Two-electron density-matrix bounds for triplet LaF, (10e, 10o)

The bond length is set to 2.10 Å. H is the Coulomb Hamiltonian of 10 electrons in the 10 natural orbitals of a ³A₂ CASSCF/def2-TZVP (core potential on La) solution, with 5 inner orbitals (3 a₁, 1 b₁, 1 b₂) kept full. This finite model is defined by its integrals in double precision, and its lower bounds say nothing about the continuum.

Orbitals (C2v labels; outer means beyond the valence shells):
1 (a₁): F 2sσ
2 (a₁): F 2pσ
3 (b₁), 4 (b₂): F 2pπ
5 (a₁): La 6sσ
6 (a₂): La 5dδ
7 (b₁), 8 (b₂): outer F pπ
9 (a₁): outer F pσ
10 (a₁): outer F sσ

The determinant Φ with occupations |2222110000⟩ and unpaired spins up lies at −130.6684 hartree. E is H's lowest triplet eigenvalue, in millihartree (mEh) from there, and −E will be called the correlation energy. How closely does each positivity condition bound E, and what does it forbid?

Energy bounds are rounded outwards (lower ones down, upper ones up). The gaps and percentages that follow come from the printed numbers, and are rounded down where marked ≥.

⟨H⟩ is linear in the one- and two-electron density matrices (the moments), so its minimum under conditions that every state obeys is a lower bound, here certified in interval arithmetic. The minimizing moments are called the optimum. With annihilators a, occupations n = a†a and their total N, ⟨B†B⟩ ≥ 0 for any linear combination B of monomials aa (D), a†a† (Q) or a†a (G). For aaa (T1) or a†aa (T2), the three-electron terms cancel in ⟨B†B + BB†⟩ ≥ 0. T2′ is ⟨B†B + CC†⟩ ≥ 0, where C is of type a†aa and B adds single annihilators to it. The moments are averaged over the triplet (Ψ's below, too), and obey the sum rules ⟨S²⟩ = 2 and ⟨X(N − 10)⟩ = 0 for X = 1 or a†a. So the 10 electrons form 14 singlet and 31 triplet pairs, as do the 10 holes. The 755 distinct moments fill blocks of these sizes.
operators | A₁ | A₂ | B₁ | B₂
D, Q, spin 0 | 22 | 9 | 12 | 12
D, Q, spin 1 | 12 | 9 | 12 | 12
G, spin 0 | 34 | 18 | 24 | 24
G, spin 1 | 34 | 18 | 24 | 24
T1, spin 1/2 | 93 | 73 | 82 | 82
T1, spin 3/2 | 24 | 32 | 32 | 32
T2, spin 1/2 | 284 | 220 | 248 | 248
T2, spin 3/2 | 117 | 105 | 114 | 114

H couples Φ by V = 306 mEh to a function with occupations |2211111100⟩ that lies Δ = 3051 above it, so those two alone reach about Δ/2 − √(V² + Δ²/4) = −30. Full CI (7,476 ³A₂ functions) gives a state Ψ with the leading weights |2222110000⟩ 0.965, |2211111100⟩ 0.0053, |2112111010⟩ 0.0050, |2121110110⟩ 0.0050, |2202112000⟩ 0.0032, |2220110200⟩ 0.0032 and occupations 1.990, 1.980, 1.979, 1.979, 1.000, 1.000, 0.021, 0.021, 0.020, 0.011. Ψ proves E ≤ −148.360 and is numerically exact, so a lower bound's gap to that is its own slack. Among cheaper upper bounds, CISD (247 functions) gives −141.5, CISDT (1,337 functions) gives −141.6 and CISDTQ (3,713 functions) gives −148.210, with excitations counted by orbital occupations.

In the ladder, Pauli caps each spin orbital at one electron. An eigenvalue is the least value of a condition's mean square over B with coefficients of norm 1, and the last column has those below −10⁻⁵ of the next two conditions, at each optimum.
conditions | E ≥ | gap | gap over −E | seconds | eigenvalues
D | −8881 | 8732.64 | 5886% | 0.2 | Q −3.4, G −14
D+Pauli | −7174 | 7025.64 | 4736% | 0.3 | Q −1.0, G −6.4
DQ | −1874 | 1725.64 | 1163% | 0.3 | G −2.4, T1 −0.50
DG | −166.19 | 17.83 | 12% | 0.6 | Q −0.068, T1 −0.067
DQG | −158.57 | 10.21 | 6.9% | 0.7 | T1 −0.0054, T2 −0.0078
DQG+T1 | −152.49 | 4.13 | 2.8% | 1.5 | T2 −0.0013, T2′ −0.0015
DQG+T2 | −149.547 | 1.187 | 0.80% | 13 | T1 −0.00008, T2′ −0.00026
DQG+T1+T2 | −149.507 | 1.147 | 0.77% | 15 | T2′ −0.00025
DQG+T1+T2′ | −148.699 | 0.339 | 0.23% | 18 | –

D alone lets orbital 1 [F 2sσ] hold 5.15 electrons, and Pauli closes 20% of the D gap.

The D+Pauli optimum violates Q, for example on orbital 5 [La 6sσ]. For B = a†₅↑a†₅↓, B†B = (1−n₅↑)(1−n₅↓) = 1 − n₅↑ − n₅↓ + n₅↑n₅↓ has the rounded mean 0.000 in Ψ, but −1.000 in that optimum. In all, Q closes 75% of the D+Pauli gap. Imposing this inequality alone gives E ≥ −7051, or 2.3% of the gain from Q.

The DQ optimum violates G, for example on orbital 10 [outer F sσ]. For B = a†₁₀↑a₁₀↓, B†B = (1−n₁₀↑)n₁₀↓ = n₁₀↓ − n₁₀↑n₁₀↓ has the mean 0.004 in Ψ, but −0.352 in that optimum. In all, G closes 99.4% of the DQ gap. Imposing this inequality alone gives E ≥ −1850, or 1.4% of the gain from G.

The DG optimum violates Q, for example on orbitals 3, 4 [F 2pπ], 5 [La 6sσ] and 6 [La 5dδ]. Take B₁ = a†₅↑a†₆↓, B₂ = a†₅↓a†₆↑ and B₃ = a†₃↑a†₄↓.
rounded mean of | Ψ | DG
B₁†B₁ = (1−n₅↑)(1−n₆↓) = 1 − n₅↑ − n₆↓ + n₅↑n₆↓ | 0.167 | 0.163
B₂†B₂ = (1−n₅↓)(1−n₆↑) = 1 − n₅↓ − n₆↑ + n₅↓n₆↑ | 0.167 | 0.163
B₃†B₃ = (1−n₃↑)(1−n₄↓) = 1 − n₃↑ − n₄↓ + n₃↑n₄↓ | 0.002 | 0.003
B₁†B₂ = a₆↓a₅↑a†₅↓a†₆↑ = a†₅↓a†₆↑a₆↓a₅↑ | 0.167 | 0.160
B₁†B₃ = a₆↓a₅↑a†₃↑a†₄↓ = a†₃↑a†₄↓a₆↓a₅↑ | 0.000 | −0.034
B₂†B₃ = a₆↑a₅↓a†₃↑a†₄↓ = a†₃↑a†₄↓a₆↑a₅↓ | 0.000 | 0.034
For B = B₁ − B₂ + B₃, the last column gives ⟨B†B⟩ = 0.163 + 0.163 + 0.003 − 2×0.160 − 2×0.034 − 2×0.034 = −0.127, against 0.002 in Ψ. In all, Q closes 43% of the DG gap. Imposing this 3×3 block alone gives E ≥ −166.15, or 0.5% of the gain from Q. All of Q on these 4 orbitals gives E ≥ −165.22, or 13% of that gain.

The DQG optimum violates T1, for example on orbitals 5 [La 6sσ] and 10 [outer F sσ]. For B = a₁₀↑a₅↓a₅↑ (braces are anticommutators), {B†, B} = n₅↑n₅↓n₁₀↑ + (1−n₅↑)(1−n₅↓)(1−n₁₀↑) = 1 − n₅↑ − n₅↓ − n₁₀↑ + n₅↑n₅↓ + n₅↑n₁₀↑ + n₅↓n₁₀↑ has the rounded mean 0.000 in Ψ, but −0.005 in that optimum. In all, T1 closes 60% of the DQG gap. Imposing this inequality alone gives E ≥ −158.52, or 0.8% of the gain from T1. All of T1 on these 2 orbitals gives E ≥ −158.52, or 0.8% of that gain.

T2 closes 88% of the DQG gap. Its eigenvalue −0.0078 at that optimum belongs to B = 0.36 a†₉↓a₉↑a₆↓ + 0.36 n₆↓a₆↑ − 0.35 a†₅↓a₆↓a₅↑ − 0.30 a†₂↓a₆↓a₂↑ + 0.24 a†₉↓a₆↓a₅↑ + …

The DQG+T1 optimum violates T2, for example on orbitals 3 [F 2pπ] and 6 [La 5dδ]. For B = a†₃↓a₆↓a₆↑, {B†, B} = (1−n₃↓)n₆↑n₆↓ + n₃↓(1−n₆↑)(1−n₆↓) = n₃↓ − n₃↓n₆↑ − n₃↓n₆↓ + n₆↑n₆↓ has the rounded mean 0.00000 in Ψ, but −0.00010 in that optimum. In all, T2 closes 72% of the DQG+T1 gap. Imposing this inequality alone gains next to nothing. All of T2 on these 2 orbitals gains next to nothing.

T2′ closes 70% of the DQG+T1+T2 gap. Its eigenvalue −0.00025 at that optimum belongs to B = 0.74 a₁↑ + 0.46 a₁₀↑ + 0.19 a₉↑ − 0.12 n₂↑a₁↑ − 0.12 n₃↑a₁↑ + …

The optima's moments, here and above, are uncertified. In this selection, n with no arrow counts both spins, and S is an orbital's spin.
rounded mean of | Ψ | DQG+T1+T2′ | DQG+T1 | DQG | DQ
n₁ | 1.990 | 1.990 | 1.990 | 1.988 | 1.565
n₂ | 1.980 | 1.980 | 1.978 | 1.975 | 1.566
n₃, n₄ | 1.979 | 1.979 | 1.977 | 1.974 | 1.566
n₅ | 1.000 | 1.000 | 1.003 | 1.008 | 1.000
n₆ | 1.000 | 1.000 | 1.002 | 1.002 | 1.000
n₇, n₈ | 0.021 | 0.021 | 0.022 | 0.022 | 0.434
n₉ | 0.020 | 0.020 | 0.021 | 0.021 | 0.434
n₁₀ | 0.011 | 0.011 | 0.011 | 0.013 | 0.435
a†₇↑a†₇↓a₃↓a₃↑ | −0.058 | −0.058 | −0.059 | −0.060 | −0.018
a†₉↑a†₉↓a₂↓a₂↑ | −0.055 | −0.055 | −0.057 | −0.056 | 0.003
a†₁₀↑a†₁₀↓a₁↓a₁↑ | −0.023 | −0.023 | −0.021 | −0.005 | 0.307
S₅·S₆ | 0.250 | 0.250 | 0.248 | 0.246 | 0.000
S₃·S₇ | −0.009 | −0.009 | −0.009 | −0.008 | −0.305

So −148.699 ≤ E ≤ −148.360. CISD provably holds at least 141.5/158.57 ≥ 89.2% of the correlation energy by DQG, and 141.5/148.699 ≥ 95.1% by DQG+T1+T2′.